The magnetization curve of the spin-1 XXZ chain with single-ion anisotropy

Each site n ∈ ℤ has a spin Sₙ of length 1 (ħ = 1), and

H = H₀ − h Sᶻ_total, with H₀ = Σₙ [SˣₙSˣₙ₊₁ + SʸₙSʸₙ₊₁ + 0.25 [SᶻₙSᶻₙ₊₁ + (Sᶻₙ)²]].

Bound M, the ground state's Sᶻ per site, for h ≥ 0.

Bounds on energies, M and h are rounded outwards (lower ones down, upper ones up). Widths come from the printed bounds.

Let e(h) be the ground-state energy per site. At h = 1.75, the translates of

K = 0.5 (Sˣ₁Sˣ₂ + Sʸ₁Sʸ₂) + 0.5 (Sˣ₂Sˣ₃ + Sʸ₂Sʸ₃) + 0.125 Sᶻ₁Sᶻ₂ + 0.125 Sᶻ₂Sᶻ₃ + 0.08 (Sᶻ₁)² + 0.09 (Sᶻ₂)² + 0.08 (Sᶻ₃)² − 0.4 Sᶻ₁ − 0.95 Sᶻ₂ − 0.4 Sᶻ₃

add up to H. The lowest sectors of K begin at −1.296 for total Sᶻ = 0 (7 states), −1.583 for 1 (6), −1.5844 for 2 (3) and −1.25 for 3 (1). So e(1.75) ≥ −1.585.

Below, L ≤ e comes in the same way from clusters of up to seven spins, with optimized weights. These are separate certificates, which are not printed, and L(1.75) = −1.533 improves on the bound from K. A matrix-product state with ⟨H₀⟩ ≤ ε and magnetization m (both rounded safely) gives e ≤ U = ε − hm, rounded up. Reversing all spins shows that M ≥ 0 for h > 0. A ground state at h is a trial state at h′, so (h′ − h)M ≤ U(h) − L(h′), and the best h′ on each side gives the last column. A cluster certificate proves M = 1 for h > 2.751.

h | ε | m | U | L | proved M
0 | −1.043 | 0 | −1.043 | −1.064 | within ±0.12
0.25 | −1.0336 | 0.0747 | −1.0522 | −1.071 | 0 to 0.19
0.5 | −1.005 | 0.1509 | −1.0804 | −1.101 | 0.03 to 0.27
0.75 | −0.9566 | 0.2283 | −1.1278 | −1.146 | 0.11 to 0.35
1 | −0.8875 | 0.3072 | −1.1947 | −1.214 | 0.19 to 0.42
1.25 | −0.7967 | 0.3879 | −1.2815 | −1.299 | 0.27 to 0.50
1.5 | −0.6835 | 0.4702 | −1.3888 | −1.405 | 0.35 to 0.58
1.75 | −0.5477 | 0.5538 | −1.5168 | −1.533 | 0.44 to 0.65
2 | −0.3892 | 0.6383 | −1.6658 | −1.678 | 0.53 to 0.74
2.25 | −0.2053 | 0.7248 | −1.8361 | −1.85 | 0.63 to 0.81
2.5 | 0.0203 | 0.8196 | −2.0287 | −2.0362 | 0.71 to 0.89
2.75 | 0.50001 | 1 | −2.24999 | −2.25001 | 0.85 to 1
3 | 0.5 | 1 | −2.5 | −2.5 | 1

The trial magnetization rises at every step of this grid until it saturates.

At h = 1.5, the rows 1.25 and 1.75 give (−1.299 + 1.3888)/0.25 ≤ M ≤ (−1.3888 + 1.533)/0.25. That interval depends on the cluster as follows.

cluster | L(1.25) | L(1.75) | M(1.5) | width, as a part of saturation | time
S₁S₂ | −1.50001 | −1.75001 | 0 to 1 | 100% | 0.02 s
S₁S₂S₃ | −1.39 | −1.585 | 0 to 0.79 | 79% | 0.04 s
S₁…S₄ | −1.328 | −1.566 | 0.24 to 0.71 | 47% | 0.07 s
S₁…S₅ | −1.318 | −1.546 | 0.28 to 0.63 | 35% | 0.1 s
S₁…S₆ | −1.305 | −1.537 | 0.33 to 0.60 | 27% | 0.9 s
up to 7 spins | −1.299 | −1.533 | 0.35 to 0.58 | 23% | 2 s

The rounded table can't prove an exactly flat plateau, but it limits how wide one can be. A state of magnetization M has ⟨H₀⟩ ≥ L + hM for every row of the first table. To be a ground state it must lie at or below every trial energy, which is possible only between the fields listed here for chosen values of M.

M | ⟨H₀⟩ ≥ | lowest h | highest h
0 | −1.064 | 0 | (−1.005 + 1.064)/0.1509 ≤ 0.40
1/2 | −0.655 | (−0.655 + 0.7967)/(0.5 − 0.3879) ≥ 1.26 | (−0.3892 + 0.655)/(0.6383 − 0.5) ≤ 1.93